Quantum bond vibrations in a C₁₂H₁₂⁻ skeleton with one six-membered ring

In a Su–Schrieffer–Heeger model without Coulomb terms, 13 π electrons in all, each of spin ½, move on 12 carbon atoms, bonded along 1–2–3–4–5–6–7–8–3, 7–9–10–11–12. The one-electron matrix h has −t on each of the 12 bonds, and each t is the coordinate of its own untruncated oscillator, with the potential (t − 1)²/κ and the quantum ω. In units of an unstrained bond's hopping, κ = 0.4 and ω = 0.1. Enclose the ground energy E, counted from the free oscillators' zero-point energy.

Bounds are rounded outwards (lower ones down, upper ones up), and both terms of a bond's energy are rounded so as to lower it. The tables' gaps come from the printed numbers.

At t = 1, det(x + h) = (x² − 2)(x¹⁰ − 10x⁸ + 32x⁶ − 38x⁴ + 16x² − 2). The occupied Hückel levels are −2.232, −1.744, −1.414, −1.137, −0.680, −0.469, 0.469, the last singly, which before rounding give −14.885. A Lewis structure that doubles 1–2, 3–8, 4–5, 6–7, 9–10, at t = 1.4, gives E ≤ −5·2.4 = −12.

At any geometry the electrons' energy is at least −tr|X| + μ, with X = h − μ, and tr|X| ≤ tr(A + XA⁻¹X)/2 for every matrix A > 0. That is quadratic in the t's, so H lies above a set of softened harmonic oscillators. For μ = 0 and a diagonal A, each atom adds −A/2. A bond gains −ct², with c the mean of 1/A on its two atoms, and its ground energy is −c/(1 − κc) + (ω/2)(√(1 − κc) − 1).
A = 1.8, as in McClelland's bound, gives E ≥ −12·0.9 − 12(0.7143 + 0.006) = −19.4436. Better, take A = 1.4 on the two atoms with one bond, 1.8 on the eight atoms with two bonds and 2.2 on the two atoms with three bonds:
two bonds of type 1–2: c = 40/63, 1 − κc = 47/63, energy −0.8511 − 0.0069
four bonds of type 2–2: c = 5/9, 1 − κc = 7/9, energy −0.7143 − 0.006
six bonds of type 2–3: c = 50/99, 1 − κc = 79/99, energy −0.633 − 0.0054
So E ≥ −(2·1.4 + 8·1.8 + 2·2.2)/2 − 2·0.858 − 4·0.7203 − 6·0.6384 = −19.2276.

From above, relaxing the bonds to t = 1 + κp, with p the bond order, moves the levels to −2.75, −2.16, −1.78, −1.43, −0.94, −0.61, 0.61, at an elastic cost of 1.931. From the unrounded levels, that determinant gives E ≤ −16.809, and mixing in states with one phonon and one electron–hole pair gives E ≤ −16.835 (30 ms). The tables give upper minus lower bound relative to the upper bound's gain over Hückel, here 1.950. The choice A = |X|, with μ at the Fermi level, makes the inequality exact at one geometry, but here μ lies on the half-filled level, so |X| is singular. The first two rows are worked above, and the last bound is a separate certificate with a full matrix A.
A | E ≥ | gap
a number | −19.4436 | 134%
by number of bonds | −19.2276 | 123%
optimized (20 ms) | −17.065 | 12%

The optimized A leaves frequencies of 0.44, 0.56, 0.66, 0.67, 0.69, 0.72, 0.76, 0.79, 0.84, 0.85, 0.87, 0.88 times ω. Against the determinant it loses 0.256, 36% of that in the potential's minimum and 64% in zero-point energy, while the phonon admixture gains 0.026. Uncertified:
bonds | relaxed t | mean t in the lower bound
1–2 | 1.37 | 1.36
2–3 | 1.15 | 1.15
3–4 | 1.23 | 1.23
3–8 | 1.27 | 1.26
4–5 | 1.26 | 1.26
5–6 | 1.28 | 1.27
6–7 | 1.21 | 1.21
7–8 | 1.22 | 1.22
7–9 | 1.21 | 1.20
9–10 | 1.25 | 1.26
10–11 | 1.22 | 1.21
11–12 | 1.31 | 1.31

one change | range of relaxed t | E ≥, optimized A | E ≤ | gap
ω = 0.03 | as above | −16.939 | −16.817 | 6.3%
ω = 0.3 | as above | −17.348 | −16.880 | 23%
ω = 0.5 | as above | −17.588 | −16.917 | 33%
ω = 1 | as above | −18.112 | −16.990 | 53%
κ = 0.1 | 1.04 to 1.09 | −15.464 | −15.372 | 19%
κ = 0.2 | 1.08 to 1.18 | −16.003 | −15.860 | 15%
κ = 0.3 | 1.11 to 1.28 | −16.535 | −16.347 | 13%
κ = 1.2 | 1.36 to 2.14 | −21.297 | −20.753 | 9.3%
κ = 1.5 | 1.42 to 2.44 | −22.903 | −22.229 | 9.2%